A moment bootstrap for the spinless t–V model on the square lattice with flux π at n = 3/8

Spinless fermions move on an infinite two-dimensional lattice with sites A and B in each cell. Each cell's bonds, with the far end's cell offset in brackets, are of two types:
  α: A–B, B–A(1,0), with t = 1
  β: A–A(0,1), with t = 1; B–B(0,1), with t = −1
Each site has four bonds.

  H = Σ_bonds [−t T_ij + V n_i n_j],

with T_ij = c†_i c_j + h.c. and n_i = c†_i c_i. Here V = 2. There are n = 3/8 fermions per site, or 3/4 per cell, and e is the ground-state energy per site. Which families of operators raise the lower bound on e most?

Bounds on e are rounded outwards (lower ones down, upper ones up), and a tiny safety margin can shift even round values. Gaps and percentages come from the rounded bounds.

For any operators O_a, the matrix ⟨O_a† O_b⟩ is positive semidefinite. The expectation values (moments) of a ground state averaged over the symmetries of H obey this. So the least energy of all symmetric moments that do, and that have the given density, is a lower bound, which a sum of squares certifies. Symmetries may change signs of c, so within a type a hopping on a bond of opposite t counts with a minus sign. Sites are named by position, so B10 is site B of cell (1,0). The equation of motion
  [c(A11), H] = −[c(B01) + c(A10) + c(B11) + c(A12)] + 2 [n(B01) + n(A10) + n(B11) + n(A12)] c(A11)
suggests which O to try.

Positive density matrices on single bonds, kept throughout, give e ≥ −1.5001. At that optimum the amplitudes g = ⟨c†_i c_j⟩ around a site have Σg² = 4 × 0.375² ≈ 0.563, above Pauli's limit ⟨n⟩(1 − ⟨n⟩) = 0.375 × 0.625 ≈ 0.234. Operators are taken from windows: those of radius 0 to 5, counted in bonds, around the sites A00 A01 hold 2, 8, 18, 32, 50 and 72 sites. Taking as O every c_i and c†_i in the largest window gives −0.8273. With windows of radius 0, 1, 2, 3 and 5 this bound is −1.5001, −0.9102, −0.8544, −0.8351 and −0.8273.

Upper bounds come from trial states. Uncorrelated sites, filled at random, have energy 0.5625. A Hartree–Fock state in a tripled cell (densities that differ by up to 0.50 on equivalent sites) gives e ≤ −0.4291. Separate strips holding 7/8 of the bonds, in matrix-product states of bond dimension 120, give e ≤ −0.4235. A gap is the distance from a lower bound to −0.4291, relative to the energy 0.5625 + 0.4291 = 0.9916 gained over the uncorrelated sites.

Each round now tries every remaining family and keeps the best. One-site operators fill the window of radius 3, and the others that of radius 2, which has 25 bonds. Here a pair i, j is a bond; a triple i, j, k is any three connected sites; l is two bonds from i; ñ_i = n_i − ½. Adjoints are included. The 6-site ρ is the density matrix of the sites A00 B00 A01 B01 A02 B02. A ground state also has ⟨[H, O]⟩ = 0, which is tried for number-conserving O of low degree whose equation needs no new moments. Each entry is the rise of the rounded lower bound, in percent of the distance 0.3982 from −0.8273 to the upper bound, and 0 stands for anything under 0.05.
family | new moments at first | round 1 | round 2 | round 3 | round 4 | round 5 | round 6
{n_i, c†_i c_j} | 139 | 0 | 0.2 | 0.1 | 0.1 | kept | kept
c_i c_j | 36 | 0 | 0 | 0 | 0 | 0 | 0
ñ_i c_j | 236 | 55.1 | kept | kept | kept | kept | kept
ñ_i ñ_j | 35 | 0 | 0 | 0 | 0 | 0.2 | kept
c_i c_j c_k | 193 | 0 | 0 | 0 | 0 | 0 | 0
c_i c_l | 84 | 0 | 0 | 0 | 0 | 0 | 0
ñ_i c_l | 494 | 0 | 10.7 | kept | kept | kept | kept
6-site ρ | 138 | 33.1 | 2.8 | 0.3 | kept | kept | kept
⟨[H, O]⟩ = 0 | 0 | no equations | 0.1 | 0 | 0 | 0 | 0.1
Once ñ_i c_j is in, the gain from ñ_i c_l grows from 0% to 10.7%. Most of what 6-site ρ offered in round 1 is also supplied by ñ_i c_j. Most of what 6-site ρ offered in round 2 is also supplied by ñ_i c_l.

In the ladder each row adds to those above it. The last columns are some uncertified means at one optimum. Sums and limits use their unrounded values.
added | moments | largest matrix | seconds for this solve alone | lower bound | gap | T_ij on α | n_i n_j on α | T_ij on β | n_i n_j on β | Σg² | Pauli's limit
bonds only | 5 | 2 | <0.1 | −1.5001 | 108% | 0.750 | 0.000 | 0.750 | 0.000 | 0.563 | 0.234
c_i | 64 | 72 | 0.1 | −0.8273 | 40% | 0.414 | 0.000 | 0.414 | 0.000 | 0.171 | 0.234
ñ_i c_j | 300 | 122 | 0.5 | −0.6077 | 18% | 0.372 | 0.034 | 0.371 | 0.034 | 0.138 | 0.234
ñ_i c_l | 1021 | 202 | 4 | −0.5651 | 14% | 0.368 | 0.041 | 0.365 | 0.042 | 0.134 | 0.234
6-site ρ | 1113 | 202 | 4 | −0.5638 | 14% | 0.368 | 0.042 | 0.366 | 0.043 | 0.135 | 0.234
{n_i, c†_i c_j} | 1218 | 202 | 5 | −0.5634 | 14% | 0.367 | 0.042 | 0.365 | 0.043 | 0.134 | 0.234
ñ_i ñ_j | 1305 | 202 | 7 | −0.5625 | 13% | 0.369 | 0.043 | 0.365 | 0.043 | 0.135 | 0.234
⟨[H, O]⟩ = 0 | 1305 | 202 | 6 | −0.5620 | 13% | 0.366 | 0.041 | 0.362 | 0.042 | 0.133 | 0.234
all the others at once | 1581 | 202 | 8 | −0.5619 | 13% | 0.366 | 0.041 | 0.363 | 0.042 | 0.133 | 0.234

From the bound −0.5620 after round 6, leaving out c_i costs 0.0504; ñ_i c_j costs 0.0488; ñ_i c_l costs 0.0236; {n_i, c†_i c_j} costs 0.0018; 6-site ρ costs 0.0013; ñ_i ñ_j costs 0.0013; ⟨[H, O]⟩ = 0 costs 0.0005.

The gap 0.1328 of the best bound splits among the terms of H by the difference of their uncertified means (each T as on the first bond of its type):
term | coefficient per site | mean in the bound | in the best trial state | part of the gap
T_ij on α bonds | −1 | 0.36637 | 0.33084 | 0.0355
n_i n_j on α bonds | 2 | 0.04135 | 0.08268 | 0.0827
T_ij on β bonds | −1 | 0.36270 | 0.40879 | −0.0461
n_i n_j on β bonds | 2 | 0.04224 | 0.07257 | 0.0607

Result: −0.5619 ≤ e ≤ −0.4291, a gap of 13%.